Ising model on the square-kagome lattice, with J₁, J₂, J₅ and h

The infinite square-kagome lattice has sites (−1,−1), (1,−1), (−1,1), (1,1) of type A and (3,0), (0,3) of type B, repeated with periods (6,0) and (0,6), with metric R² = x² + y². Each site has a spin σ = ±1, and H = Σ J σᵢσⱼ − Σ h σᵢ, counting each pair once, with couplings labelled by symmetry class.

class | R² | example | pairs per site
1 | 4 | (−1,1) to (1,1), A–A | 2/3
2 | 5 | (1,1) to (3,0), A–B | 4/3
5 | 17 | (1,1) to (−3,0), A–B | 4/3

Bound the ground-state energy per site, E₀, for (J₁, J₂, J₅, h) = (4, −4, 2, 1), (3, 2, −2, 1), (4, 1, 1, 1) and (−4, −2, 1, 1).

With spatial averages M = ⟨σ⟩ and C = ⟨σᵢσⱼ⟩, the energy per site is E = (2/3)J₁C₁ + (4/3)J₂C₂ + (4/3)J₅C₅ − (2/3)hM_A − (1/3)hM_B. An inequality that holds in every state of a small cluster can be averaged over all the cluster's symmetry images. That makes it a linear constraint on these moments in any configuration, periodic or not. Below, a, b, c, … are the values on a cluster's sites, in order, and brackets give the classes of their pairs. Each step adds a constraint that the last optimum violates, and minimizes E again. The steps were picked from a wider search, with the final certificate known.

For (4, −4, 2, 1), E = −(2/3)M_A − (1/3)M_B + (8/3)C₁ − (16/3)C₂ + (8/3)C₅. Term by term, E ≥ −35/3 at the moments (M_A, M_B, C₁, C₂, C₅) = (1, 1, −1, 1, −1).
On the pair a (−1,1), b (1,1) [types AA; in class 1], L₁ = ⟨(1−a)(1−b)⟩ = 1 − 2M_A + C₁ ≥ 0. It was −2 at the last optimum; now linear programming gives E ≥ −11 at (0, 1, −1, 1, −1).
On (−3,0), (1,1) [types BA; in class 5], L₂ = ⟨(1−a)(1−b)⟩ = 1 − M_A − M_B + C₅ ≥ 0. It was −1; now E ≥ −32/3 at (0, 0, −1, 1, −1).
On the triangle a (1,−1), b (3,0), c (1,1) [types ABA; ac in class 1; ab, bc in 2], ⟨(a−b+c)²⟩ = 3 + 2C₁ − 4C₂ ≥ 1, as the sum is odd, so L₃ = 1 + C₁ − 2C₂ ≥ 0. It was −2; now E ≥ −17/3 at (1, −1, 1, 1, −1).
On (3,0), (−1,1), (1,1) [types BAA; bc in 1; ac in 2; ab in 5], (a+b−c)² ≥ 1 gives L₄ = 1 − C₁ − C₂ + C₅ ≥ 0. It was −2; now E ≥ −49/9 at (1/3, −1/3, −1/3, 1/3, −1).
On (1,−1), (−3,0), (1,1) [types ABA; ac in 1; ab, bc in 5], (a+b+c)² ≥ 1 gives L₅ = 1 + C₁ + 2C₅ ≥ 0. It was −4/3; now E ≥ −13/3 at (1/2, 0, 0, 1/2, −1/2).
The certificate is E + 13/3 = (1/6)L₁ + (1/3)L₂ + (7/3)L₃ + (2/3)L₄ + (5/6)L₅, in which no term is negative. From above, a search of periodic cells suggests σ = −1 only where x + y ≡ 2, 3, 4 mod 12 (12-site cell). Per cell 4 of 8, 4 of 16 and 12 of 16 pairs are antiparallel, which matches the optimum, so E₀ = −13/3.
Relative to the ordering energy (a uniformly random configuration’s energy minus this one’s), 13/3, the gap went 169%, 154%, 146%, 31%, 26%, 0, and dropping one constraint reopens it to 3.8% (L₁), 7.7% (L₂), 92% (L₃), 31% (L₄) or 26% (L₅). For general couplings the multipliers are h/6 on L₁, h/3 on L₂, (J₁ − 3J₂ − J₅)/6 on L₃, (J₅ − J₁ − J₂)/3 on L₄ and (J₁ + J₂ + 3J₅ − h)/6 on L₅. Varying h alone, the proof holds for 0 ≤ h ≤ 6. Above 6 the structure is beaten by σ = +1 everywhere, with moments (1, 1, 1, 1, 1).

For (3, 2, −2, 1), E = −(2/3)M_A − (1/3)M_B + 2C₁ + (8/3)C₂ − (8/3)C₅. With L₁ to L₅, E ≥ −23/3 at (0, 1, −1, −1, 1).
On (3,0), (1,1) [types BA; in class 2], L₆ = ⟨(1−a)(1−b)⟩ = 1 − M_A − M_B + C₂ ≥ 0. It was −1; now E ≥ −22/3 at (0, 0, −1, −1, 1).
On the sites of L₅, (a−b+c)² ≥ 1 gives L₇ = 1 + C₁ − 2C₅ ≥ 0. It was −2; now E ≥ −14/3 at (0, 0, −1, −1, 0).
On the sites of L₃, (a+b+c)² ≥ 1 gives L₈ = 1 + C₁ + 2C₂ ≥ 0. It was −2; now E ≥ −11/3 at (1, −1, 1, −1, 1).
On the sites of L₄, (a−b+c)² ≥ 1 gives L₉ = 1 − C₁ + C₂ − C₅ ≥ 0. It was −2; now E ≥ −3 at (1/2, 0, 0, −1/2, 1/2).
The certificate is E + 3 = (1/6)L₁ + (1/3)L₆ + (7/6)L₇ + L₈ + (1/3)L₉. Take σ = −1 only where x + y ≡ 2, 4, 9 mod 12 (12-site cell). Per cell 4 of 8, 12 of 16 and 4 of 16 pairs are antiparallel, which matches the optimum, so E₀ = −3.
Relative to the ordering energy, 3, the gap went 156%, 144%, 56%, 22%, 0, and dropping one constraint reopens it to 5.6% (L₁), 11% (L₆), 67% (L₇), 56% (L₈) or 22% (L₉). As M_A = 1/2 − (1/2)L₁ + (1/8)L₇ + (1/8)L₈ − (1/4)L₉, any configuration within ε of E₀ has 1/2 − 3ε ≤ M_A ≤ 1/2 + (1/8)ε.

For (4, 1, 1, 1), E = −(2/3)M_A − (1/3)M_B + (8/3)C₁ + (4/3)C₂ + (4/3)C₅. With L₁ to L₉, E ≥ −3 at (0, 1, −1, 0, 0).
The certificate is E + 3 = (1/3)L₁ + (2/3)L₅ + (2/3)L₈ + (1/3)(1 − M_B) + (1 + C₁). Take σ = −1 only where x + y ≡ 1, 2 mod 3 (6-site cell). Per cell 4 of 4, 4 of 8 and 4 of 8 pairs are antiparallel, which matches the optimum, so E₀ = −3.
Relative to the ordering energy, 3, dropping one constraint reopens the gap to 11% (L₁), 33% (L₅) or 33% (L₈). For general couplings the multipliers are h/3 on L₁, 2J₅/3 on L₅, 2J₂/3 on L₈, h/3 on (1 − M_B) and (2J₁ − 2J₂ − 2J₅ − h)/3 on (1 + C₁). Varying J₂ alone, the proof holds for 0 ≤ J₂ ≤ 5/2.

For (−4, −2, 1, 1), E = −(2/3)M_A − (1/3)M_B − (8/3)C₁ − (8/3)C₂ + (4/3)C₅. With L₁ to L₉, E ≥ −5 at (1, 1, 1, 1, 1).
The certificate is E + 5 = (1/3)L₂ + L₄ + (1/3)(1 − M_A) + (5/3)(1 − C₁) + (5/3)(1 − C₂). Take σ = +1 everywhere. Per cell 0 of 4, 0 of 8 and 0 of 8 pairs are antiparallel, which matches the optimum, so E₀ = −5.
Relative to the ordering energy, 5, dropping one constraint reopens the gap to 40% (L₄). Dropping just L₂ costs nothing. As C₅ = 1 + L₄ − (1 − C₁) − (1 − C₂), and C₅ ≤ 1 always, any configuration within ε of E₀ has 1 − (3/5)ε ≤ C₅ ≤ 1.

The searches whose results were kept took 0.4 s.